The first gap of a non-separable three-dimensional optical lattice, without searching the zone

An atom in the infinite continuum has H = −(∂x² + 0.75∂y² + ∂z²) + V, of period 2π in each coordinate, with

V = −0.6 C₁ − 0.8 C₂ − 0.6 C₃ − 0.2 C₄ + 0.2 C₅ − 0.1 C₆
C₁ = cos x
C₂ = cos y
C₃ = cos z
C₄ = cos x cos z
C₅ = cos x cos y cos z
C₆ = cos x cos 2z

All quantities are dimensionless, and Eₙ(k) is the nth Bloch level. Bound Δ = min E₂(k) − max E₁(k).

Bounds are rounded outwards (lower ones down, upper ones up). Percentages and bounds on Δ come from the printed numbers.

First compare with separable potentials. For factors in [−1, 1], a product falls short of 1 by at most the sum of their shortfalls, and is at most the mean of their squares. Both bounds are exact at the origin:

−1 + cos x + cos z ≤ C₄ ≤ 1/2 + (1/4) cos 2x + (1/4) cos 2z
−2 + cos x + cos y + cos z ≤ C₅ ≤ 1/2 + (1/6) cos 2x + (1/6) cos 2y + (1/6) cos 2z
−1 + cos x + cos 2z ≤ C₆ ≤ 1/2 + (1/4) cos 2x + (1/4) cos 4z
V ≥ V₋ = −0.55 − 0.4 cos x − 0.075 cos 2x − 0.6 cos y − 0.4 cos z − 0.05 cos 2z − 0.025 cos 4z
V ≤ V₊ = 0.4 − 0.9 cos x + (1/30) cos 2x − 0.8 cos y + (1/30) cos 2y − 0.8 cos z − (1/15) cos 2z

Their bands are sums of one-dimensional bands, whose edges are periodic or antiperiodic levels. Leaving out the constants:

axis | V₋: band 1 starts above | V₋: band 2 starts above | V₊: band 1 ends below
x | −0.080 | 0.434 | −0.274
y | −0.197 | 0.415 | −0.287
z | −0.078 | 0.432 | −0.227

So E₁ ≤ 0.4 − 0.274 − 0.287 − 0.227 = −0.388 and, exciting along z, E₂ ≥ −0.55 − 0.08 − 0.197 + 0.432 = −0.395. These bounds overlap, so they don't decide whether there is a gap.

Next put walls at x, y, z = ±π. Every Bloch state is allowed by free (Neumann) walls, and every state within hard (Dirichlet) walls obeys any Bloch condition. So at all k, E₂ is at least the second free level N₂, and E₁ at most the first hard level D₁. The box's states separate by parity. Term by term V ≥ −(0.6×1 + 0.8×1 + 0.6×1 + 0.2×1 + 0.2×1 + 0.1×1) = −2.5, and subdividing the cell proves V ≥ v = −2.11.

The factor cosⁿ(x/2) vanishes on the walls, and has ⟨−∂x²⟩ = n²/(8n − 4) and ⟨cos hx⟩ = n!²/[(n − h)!(n + h)!]. The product with n = 2, 2 and 2 has kinetic energy 1/3 + 1/4 + 1/3, and ⟨C₁⟩ = 2/3, ⟨C₂⟩ = 2/3, ⟨C₃⟩ = 2/3, ⟨C₄⟩ = 4/9, ⟨C₅⟩ = 8/27 and ⟨C₆⟩ = 1/9. So D₁ ≤ −0.457, which with the bound from V₋ gives Δ ≥ 0.062.

N₂ is the least of the second all-even free level and the other parities' lowest ones.

In large bases of sines and cosines, Ritz's method and a Schur complement, with V ≥ −2.11 on the omitted functions, give:

walls | first function | its energy | lowest level | second level
free | 1 | 0 | [−0.657, −0.656] | [0.570, 0.571]
free | sin(z/2) | 0.55 | [0.042, 0.043] | –
free | sin(y/2) | 0.5875 | [0.069, 0.070] | –
free | sin(x/2) | 0.55 | [0.03701, 0.03702] | –
free | sin(y/2) sin(z/2) | 1.1375 | [0.830, 0.831] | –
free | sin(x/2) sin(z/2) | 1.05 | [0.668, 0.669] | –
free | sin(x/2) sin(y/2) | 1.1375 | [0.822, 0.823] | –
free | sin(x/2) sin(y/2) sin(z/2) | 1.6125 | [1.418, 1.419] | –
hard | cos(x/2) cos(y/2) cos(z/2) | −0.3375 | [−0.50718, −0.50717] | –

So N₂ ≥ 0.03701, from the sin(x/2) level, D₁ ≤ −0.50717, and Δ ≥ 0.54418. Conversely, E₂ ≤ 0.03702 at k = (1/2, 0, 0) and E₁ ≥ −0.50718 at (1/2, 1/2, 1/2), so Δ ≤ 0.54420. Reflected in the walls, a box's states are Bloch states, and here the walls lose nothing within the precision. Smaller bases, with at least one function for each level, fall short of that upper bound on Δ as follows.

kinetic energy up to | free functions | N₂ ≥ | D₁ ≤ | Δ ≥ | relative shortfall | time
1 | 13 | −1.17 | −0.33 | −0.84 | 254% | 0.1 s
2.5 | 36 | −0.09 | −0.40 | 0.31 | 43% | 0.2 s
5 | 88 | 0.0362 | −0.5048 | 0.5410 | 0.59% | 79 ms
10 | 213 | 0.03700 | −0.50716 | 0.54416 | 0.0074% | 62 ms

Moving one pair of walls to 0 and 2π gives N₂ ≥ −0.594 and D₁ ≤ 0.13 for x; N₂ ≥ −0.633 and D₁ ≤ 0.172 for y; N₂ ≥ −0.594 and D₁ ≤ 0.137 for z. Each of these fails to separate the bands.